A sum of squares for a cluster–Ising model on an infinite two-leg ladder

Each site has a spin ½ with Pauli matrices X, Y, Z, and a string is a product of these. H is the sum of h over all shifts of the site numbers by multiples of 2. Enclose the ground-state energy per cell, e₀, for
  (a) h = −Z₁X₃Z₄Z₅ − Z₂Z₃X₄Z₆ + Y₁Y₂ + Y₁Y₃ + Y₂Y₄
  (b) h = −2Z₁X₃Z₄Z₅ − 2Z₂Z₃X₄Z₆ − X₁X₂ − 3X₁X₃ − 3X₂X₄
  (c) h = −2Z₁X₃Z₄Z₅ − 2Z₂Z₃X₄Z₆ − Z₁Z₂ − Z₁Z₃ − Z₂Z₄

Bounds are rounded outwards (lower ones down, upper ones up). Unless stated otherwise, percentages come from the rounded numbers as printed.

(a) Giving each term its own lowest eigenvalue, e₀ ≥ −5. The aim is to write the energy as a constant plus squares A†A, whose means cannot be negative. H is unchanged by shifts. Average the ground state over them, and write ≃ between operators that then have equal means. In A†A, two strings with real coefficients leave a cross term only if they commute, and a relative factor i reverses that. Take
  A₁ = 4 − 2Z₁X₃Z₄Z₅ + Y₁Y₂ + 2Y₂Y₄ + Y₄Y₆
    A₁² = 26 − 16Z₁X₃Z₄Z₅ + 8Y₁Y₂ + 16Y₂Y₄ + 8Y₄Y₆ + 4Y₁Y₄ + 2Y₁Y₂Y₄Y₆ + 4Y₂Y₆ ≃ 26 − 16Z₁X₃Z₄Z₅ + 8Y₁Y₂ + 24Y₂Y₄ + 4Y₁Y₄ + 2Y₁Y₂Y₄Y₆ + 4Y₂Y₆
  A₂ = 9 − 4Z₂Z₃X₄Z₆ + 3Y₁Y₂ + 4Y₁Y₃ − Y₁Y₄
    A₂² = 123 − 72Z₂Z₃X₄Z₆ + 54Y₁Y₂ + 72Y₁Y₃ − 18Y₁Y₄ + 24Y₂Y₃ − 6Y₂Y₄ − 8Y₃Y₄ ≃ 123 − 72Z₂Z₃X₄Z₆ + 46Y₁Y₂ + 72Y₁Y₃ − 18Y₁Y₄ + 24Y₂Y₃ − 6Y₂Y₄
  A₃ = 3 − 2Z₃X₅Z₆Z₇ − 2Y₂Y₃ − Y₂Y₆
    A₃² = 18 − 12Z₃X₅Z₆Z₇ − 12Y₂Y₃ − 6Y₂Y₆ + 4Y₃Y₆ ≃ 18 − 12Z₁X₃Z₄Z₅ − 12Y₂Y₃ − 6Y₂Y₆ + 4Y₁Y₄
Let W = 3A₁² + A₂² + 2A₃², and compare it with the energy term by term:
operator | coefficient in W | in 72h
Z₁X₃Z₄Z₅ | 3·(−16) + 2·(−12) = −72 | −72
Z₂Z₃X₄Z₆ | −72 | −72
Y₁Y₂ | 3·8 + 46 = 70 | 72
Y₁Y₃ | 72 | 72
Y₂Y₄ | 3·24 − 6 = 66 | 72
Y₁Y₄ | 3·4 − 18 + 2·4 = 2 | 0
Y₁Y₂Y₄Y₆ | 3·2 = 6 | 0
Y₂Y₆ | 3·4 + 2·(−6) = 0 | 0
Y₂Y₃ | 24 + 2·(−12) = 0 | 0
1 | 3·26 + 123 + 2·18 = 237 | 0
So 72h ≃ W − 237 + 2Y₁Y₂ + 6Y₂Y₄ − 2Y₁Y₄ − 6Y₁Y₂Y₄Y₆. As ⟨W⟩ ≥ 0 and no string's mean exceeds 1 in size, e₀ ≥ (−237 − 2 − 6 − 2 − 6)/72 = −253/72 ≥ −3.5139.

For an upper bound, take the uniform mixture with Y₁Y₂ = Y₁Y₃ = −1, repeated every two sites. Only products of the fixed strings have nonzero means, so ⟨Z₁X₃Z₄Z₅⟩ = ⟨Z₂Z₃X₄Z₆⟩ = 0, ⟨Y₂Y₄⟩ = −1. This gives ⟨h⟩ = −1 − 1 − 1 = −3.

Hence −3.5139 ≤ e₀ ≤ −3, a gap of 17% of the trial energy's depth below the spectrum's mean (at 0). A ring of 12 sites gives −3.171 (uncertified). Of the unrounded lower bound's slack in that ring, in shares rounded to add up, the squares in turn hold 28%, 43%, 24%, and the leftover terms 5%.

(b) Term by term, e₀ ≥ −11. Average as before. Take
  A₁ = Z₂Z₃X₄Z₆ − 2Z₃X₅Z₆Z₇ + 2iZ₃Z₆Y₇
    A₁†A₁ = 9 − 4Z₂X₄X₅Z₇ − 8X₅X₇ ≃ 9 − 4Z₂X₄X₅Z₇ − 8X₁X₃
  A₂ = 8 − 2Z₂Z₃X₄Z₆ − 2Z₃X₅Z₆Z₇ − X₃X₄ − 2X₃X₅ − 3X₆X₈
    A₂² = 86 − 32Z₂Z₃X₄Z₆ − 32Z₃X₅Z₆Z₇ − 16X₃X₄ − 32X₃X₅ − 48X₆X₈ + 8Z₂X₄X₅Z₇ + 4X₄X₅ + 6X₃X₄X₆X₈ + 12X₃X₅X₆X₈ ≃ 86 − 32Z₂Z₃X₄Z₆ − 32Z₁X₃Z₄Z₅ − 16X₁X₂ − 32X₁X₃ − 48X₂X₄ + 8Z₂X₄X₅Z₇ + 4X₂X₃ + 6X₁X₂X₄X₆ + 12X₁X₃X₄X₆
  A₃ = X₁X₃ − X₄X₆
    A₃² = 2 − 2X₁X₃X₄X₆
Let W = 2A₁†A₁ + A₂² + 6A₃²:
operator | in W | in 16h
Z₁X₃Z₄Z₅ | −32 | −32
Z₂Z₃X₄Z₆ | −32 | −32
X₁X₂ | −16 | −16
X₁X₃ | 2·(−8) − 32 = −48 | −48
X₂X₄ | −48 | −48
Z₂X₄X₅Z₇ | 2·(−4) + 8 = 0 | 0
X₂X₃ | 4 | 0
X₁X₂X₄X₆ | 6 | 0
X₁X₃X₄X₆ | 12 + 6·(−2) = 0 | 0
1 | 2·9 + 86 + 6·2 = 116 | 0
So 16h ≃ W − 116 − 4X₂X₃ − 6X₁X₂X₄X₆. Thus e₀ ≥ (−116 − 4 − 6)/16 = −63/8 = −7.875.

For an upper bound, take these blocks side by side (unnormalized, with Z = 1 on ↑), repeated every two sites:
  |↑⟩ + |↓⟩ on site 1, with ⟨X₁⟩ = 1, ⟨Z₁⟩ = 0
  |↑⟩ + |↓⟩ on site 2, with ⟨X₂⟩ = 1, ⟨Z₂⟩ = 0
A term's mean is the product of its parts' means in the blocks. This gives ⟨h⟩ = −1 − 3 − 3 = −7.

Hence −7.875 ≤ e₀ ≤ −7, a gap of 13% of the trial energy's depth below the spectrum's mean (at 0). A ring of 12 sites gives −7.211. The squares hold 21%, 73%, 3%, and the leftover terms 3%.

(c) Term by term, e₀ ≥ −7. Average as before. Take
  A₁ = 8 − 6Z₂Z₃X₄Z₆ − 3Z₂Z₄ − 2Z₃Z₄
    A₁² = 113 − 96Z₂Z₃X₄Z₆ − 48Z₂Z₄ − 32Z₃Z₄ + 12Z₂Z₃ ≃ 113 − 96Z₂Z₃X₄Z₆ − 48Z₂Z₄ − 32Z₁Z₂ + 12Z₂Z₃
  A₂ = 8 − 6Z₁X₃Z₄Z₅ − Z₃Z₄ − 3Z₃Z₅ − Z₂Z₃
    A₂² = 111 − 96Z₁X₃Z₄Z₅ − 16Z₃Z₄ − 48Z₃Z₅ − 16Z₂Z₃ + 6Z₄Z₅ + 2Z₂Z₄ + 6Z₂Z₅ ≃ 111 − 96Z₁X₃Z₄Z₅ − 16Z₁Z₂ − 48Z₁Z₃ − 10Z₂Z₃ + 2Z₂Z₄ + 6Z₂Z₅
  A₃ = Z₂ − Z₅
    A₃² = 2 − 2Z₂Z₅
Let W = A₁² + A₂² + 3A₃²:
operator | in W | in 48h
Z₁X₃Z₄Z₅ | −96 | −96
Z₂Z₃X₄Z₆ | −96 | −96
Z₁Z₂ | −32 − 16 = −48 | −48
Z₁Z₃ | −48 | −48
Z₂Z₄ | −48 + 2 = −46 | −48
Z₂Z₃ | 12 − 10 = 2 | 0
Z₂Z₅ | 6 + 3·(−2) = 0 | 0
1 | 113 + 111 + 3·2 = 230 | 0
So 48h ≃ W − 230 − 2Z₂Z₄ − 2Z₂Z₃. Thus e₀ ≥ (−230 − 2 − 2)/48 = −39/8 = −4.875.

For an upper bound, start from the uniform mixture with Z₁X₃Z₄Z₅ = Z₂Z₃X₄Z₆ = Z₃X₅Z₆Z₇ = Z₄Z₅X₆Z₈ = 1, repeated every four sites. With c = cos θ and s = sin θ, U = exp(iθG/2) has U†PU = cP + i·sPG if P anticommutes with G. Apply U, with all its repeats, in turn for
  G = Z₃Y₄Z₆, c₁ = 24/25, s₁ = 7/25
  G = Z₁Y₃Z₅, c₂ = 24/25, s₂ = 7/25
  G = Z₃Y₅Z₇, c₃ = 24/25, s₃ = 7/25
Only products of the fixed strings have nonzero means in the starting state, so ⟨Z₁X₃Z₄Z₅⟩ = c₂ = 24/25, ⟨Z₂Z₃X₄Z₆⟩ = c₁c₂ = 576/625, ⟨Z₁Z₂⟩ = s₃ = 7/25, ⟨Z₁Z₃⟩ = s₁s₂s₃ = 343/15625, ⟨Z₂Z₄⟩ = s₁ = 7/25, ⟨Z₃X₅Z₆Z₇⟩ = c₃ = 24/25, ⟨Z₄Z₅X₆Z₈⟩ = c₁c₃ = 576/625, ⟨Z₃Z₄⟩ = s₂ = 7/25, ⟨Z₃Z₅⟩ = ⟨Z₄Z₆⟩ = 0. The terms of h and of its shift by 2 give e₀ ≤ [−2·(24/25) − 2·(576/625) − 7/25 − 343/15625 − 7/25 − 2·(24/25) − 2·(576/625) − 7/25]/2 ≤ −4.1941.

Hence −4.875 ≤ e₀ ≤ −4.1941, a gap of 16% of the trial energy's depth below the spectrum's mean (at 0). A ring of 12 sites gives −4.471. The squares hold 33%, 32%, 22%, and the leftover terms 13%.